Free energy of the Ising antiferromagnet on the medial martini lattice with two types of bond

The infinite medial martini lattice has sites A to F in each cell (x,y). With a bare letter meaning cell 0, the bonds of type 1 are the translates of A–B, A–C, A–E(1,−1), A–F(0,−1), B–E, C–F, D–E, D–F and E–F(−1,0); those of type 2 are the translates of B–C, B–D and C–D. Each site has a spin + or −, and δᵢⱼ is 1 for equal spins and 0 otherwise. The Boltzmann weight has a factor (1/3)^δᵢⱼ for each bond of type 1 and (10/11)^δᵢⱼ for each bond of type 2. Up to a shift of the energy's zero, that is H = −ΣJσᵢσⱼ with βJ₁ = −0.549 and βJ₂ = −0.048. Z sums these weights on a box of N sites with free boundaries. Bound p = lim (ln Z)/N, which is −βf per site.

Bounds are rounded outwards (lower ones down, upper ones up). Gaps and percentages come from the printed numbers.

Label sublattices by x − y mod 3, and give the states +, − independent probabilities (5/6, 1/6) on A₀, A₂, E₀, E₂, F₀ and F₂; (1/20, 19/20) on A₁, E₁ and F₁; (1/5, 4/5) on B₀, B₂, C₀, C₂, D₀ and D₂; (6/7, 1/7) on B₁, C₁ and D₁. By Gibbs–Bogoliubov, p is at least any state's entropy plus its mean log weight, here 0.41843 + 0.44656 ln(1/3) + 0.35252 ln(10/11), so p ≥ −0.1058.

Order the sites by y, then x, then letter, and write the weight as a product of one factor W per site, which depends on that site and on a few earlier ones, its shield. Summing over the last site turns its W into a number R(shield), and so on backwards, so each site multiplies Z by between min R and max R. Moving a positive factor from some sites in one W to their translates in another leaves p unchanged, and can make R more even. Each site is numbered 0, and its shield 1, 2, … is the first k of its list, but always includes those before the semicolon, with which it interacts.
A: E(1,−1), F(0,−1); F(−1,0), E(2,−1), F(1,−1), E(3,−1), F(2,−1), E(−1,0), F(−2,0), E(4,−1)
B: A; F(−1,0), E(2,−1), F(1,−1), E(−1,0), F(−2,0), E(3,−1), F(2,−1), E(−2,0), F(−3,0)
C: B, A; F(−1,0), E(2,−1), F(1,−1), E(3,−1), F(2,−1), E(−1,0), F(−2,0), E(4,−1)
D: C, B; F(−1,0), E(2,−1), F(1,−1), E(3,−1), F(2,−1), E(−1,0), F(−2,0), E(4,−1)
E: D, B, F(−1,0); E(−1,0), F(−2,0), C, E(−2,0), F(−3,0), E(2,−1), F(1,−1)
F: D, C; E(2,−1), F(1,−1), E(3,−1), F(2,−1), E, F(−1,0), E(4,−1), F(3,−1)
Shield states are listed up to reversing all spins.

With nothing moved, only the sites that interact with site 0 matter.
A: W = (1/3)^(δ₀₁ + δ₀₂), so R(++) = 1/9 + 1 = 10/9, R(+−) = 2×1/3 = 2/3.
B: W = (1/3)^δ₀₁, and R = 1/3 + 1 = 4/3 always.
C: W = (1/3)^δ₀₂ · (10/11)^δ₀₁, so R(++) = 10/33 + 1 = 43/33, R(+−) = 10/11 + 1/3 = 41/33.
D: W = (10/11)^(δ₀₁ + δ₀₂), so R(++) = 100/121 + 1 = 221/121, R(+−) = 2×10/11 = 20/11.
E: W = (1/3)^(δ₀₁ + δ₀₂ + δ₀₃), so R(+++) = 1/27 + 1 = 28/27, R(++−) = R(+−+) = R(+−−) = 1/9 + 1/3 = 4/9.
F: W = (1/3)^(δ₀₁ + δ₀₂), so R(++) = 1/9 + 1 = 10/9, R(+−) = 2×1/3 = 2/3.
Hence 2/3 × 4/3 × 41/33 × 20/11 × 4/9 × 2/3 ≤ e^(6p) ≤ 10/9 × 4/3 × 43/33 × 221/121 × 28/27 × 10/9, and −0.087 ≤ p ≤ 0.234.

At k = 1, move factors from 1,2 of A to 0,3 of E; 1,2 of D to 0,1 of C; 1,2 of E to 0,2 of D and 1,2 of F to 0,1 of D.
A: W = (1/3)^(δ₀₁ + δ₀₂) · (3/5)^δ₁₂, and R = 1/15 + 3/5 = 2/3 always.
B: W = (1/3)^δ₀₁, and R = 1/3 + 1 = 4/3 always.
C: W = (1/3)^δ₀₂ · (10/11)^δ₀₁ · (10/9)^δ₀₁, so R(++) = 100/297 + 1 = 397/297, R(+−) = 100/99 + 1/3 = 133/99.
D: W = (10/11)^(δ₀₁ + δ₀₂) · (9/10)^δ₁₂ · (7/4)^δ₀₂ · (5/3)^δ₀₁, so R(++) = 525/242 + 9/10 = 1857/605, R(+−) = 50/33 + 35/22 = 205/66.
E: W = (1/3)^(δ₀₁ + δ₀₂ + δ₀₃) · (5/3)^δ₀₃ · (4/7)^δ₁₂, so R(+++) = 20/567 + 4/7 = 344/567, R(++−) = 4/63 + 20/63 = 8/21, R(+−+) = R(+−−) = 5/27 + 1/3 = 14/27.
F: W = (1/3)^(δ₀₁ + δ₀₂) · (3/5)^δ₁₂, and R = 1/15 + 3/5 = 2/3 always.
Hence 2/3 × 4/3 × 397/297 × 1857/605 × 8/21 × 2/3 ≤ e^(6p) ≤ 2/3 × 4/3 × 133/99 × 205/66 × 344/567 × 2/3, and −0.013 ≤ p ≤ 0.068.

At k = 2, move factors from 1,2 of A to 0,3 of E; 1,2 of D to 0,1 of C; 2,3 of E to 0,2 of B; 1,2 of E to 0,2 of D and 1,2 of F to 0,1 of D.
A: W = (1/3)^(δ₀₁ + δ₀₂) · (3/5)^δ₁₂, and R = 1/15 + 3/5 = 2/3 always.
B: W = (1/3)^δ₀₁ · (5/4)^δ₀₂, so R(++) = 5/12 + 1 = 17/12, R(+−) = 1/3 + 5/4 = 19/12.
C: W = (1/3)^δ₀₂, and R = 1/3 + 1 = 4/3 always.
D: W = (10/11)^(δ₀₁ + δ₀₂ + δ₁₂) · (5/3)^(δ₀₁ + δ₀₂), so R(++) = 2.087 + 0.909 = 2.996, R(+−) = 2×1.515 = 3.030.
E: W = (1/3)^(δ₀₁ + δ₀₂ + δ₀₃) · (5/3)^(δ₀₃ − δ₁₂) · (4/5)^δ₂₃, so R(+++) = 4/135 + 12/25 = 344/675, R(++−) = 1/15 + 1/3 = 2/5, R(+−+) = 5/27 + 1/3 = 14/27, R(+−−) = 4/15 + 4/27 = 56/135.
F: W = (1/3)^(δ₀₁ + δ₀₂) · (3/5)^δ₁₂, and R = 1/15 + 3/5 = 2/3 always.
Hence, rounding outwards, 2/3 × 17/12 × 4/3 × 2.996 × 2/5 × 2/3 ≤ e^(6p) ≤ 2/3 × 19/12 × 4/3 × 3.031 × 14/27 × 2/3, and 0.001 ≤ p ≤ 0.065.

Next, arbitrary moved factors are optimized for each side separately, the lower one by a local search. The upper bound is then the Markov entropy decomposition, which replaces the entropy per site by that of a site given its shield. Gaps are relative to Δ = p + 0.1546, the gain over uniformly random states, which is 0.189 at the midpoint of the best bounds.
k | shield states | p ≥ | p ≤ | gap/Δ | time
1 | 13 | 0.009 | 0.058 | 26% | 0.07 s
2 | 14 | 0.009 | 0.058 | 26% | 0.06 s
3 | 24 | 0.0306 | 0.0383 | 4.1% | 0.07 s
4 | 48 | 0.0316 | 0.0377 | 3.2% | 0.08 s
6 | 192 | 0.0342 | 0.0356 | 0.74% | 0.1 s
8 | 768 | 0.03450 | 0.03506 | 0.30% | 0.6 s
10 | 3,072 | 0.034743 | 0.034832 | 0.047% | 10 s

The Bethe approximation, 0.0617, lies 14% of Δ above the best upper bound. At k = 6, the upper bound is 0.234 with nothing moved, no better with one-site factors and 0.0356 with pairs, as with all factors.

The local distribution that attains the k = 10 upper bound has, uncertified, ⟨δᵢⱼ⟩ = 0.287 on type 1 and ⟨δᵢⱼ⟩ = 0.622 on type 2, against 0.298 and 0.705 in the product state. With the weight (10/11)^(δᵢⱼ) changed to w^(δᵢⱼ), the bounds on p are these.
w | product state ≥ | k = 6 ≥ | k = 6 ≤
3/4 | −0.171 | −0.02242 | −0.02162
5/6 | −0.136 | 0.0078 | 0.0090
7/8 | −0.119 | 0.0225 | 0.0238
10/11 | −0.106 | 0.0342 | 0.0356
11/10 | −0.037 | 0.0962 | 0.0983
6/5 | −0.003 | 0.1264 | 0.1289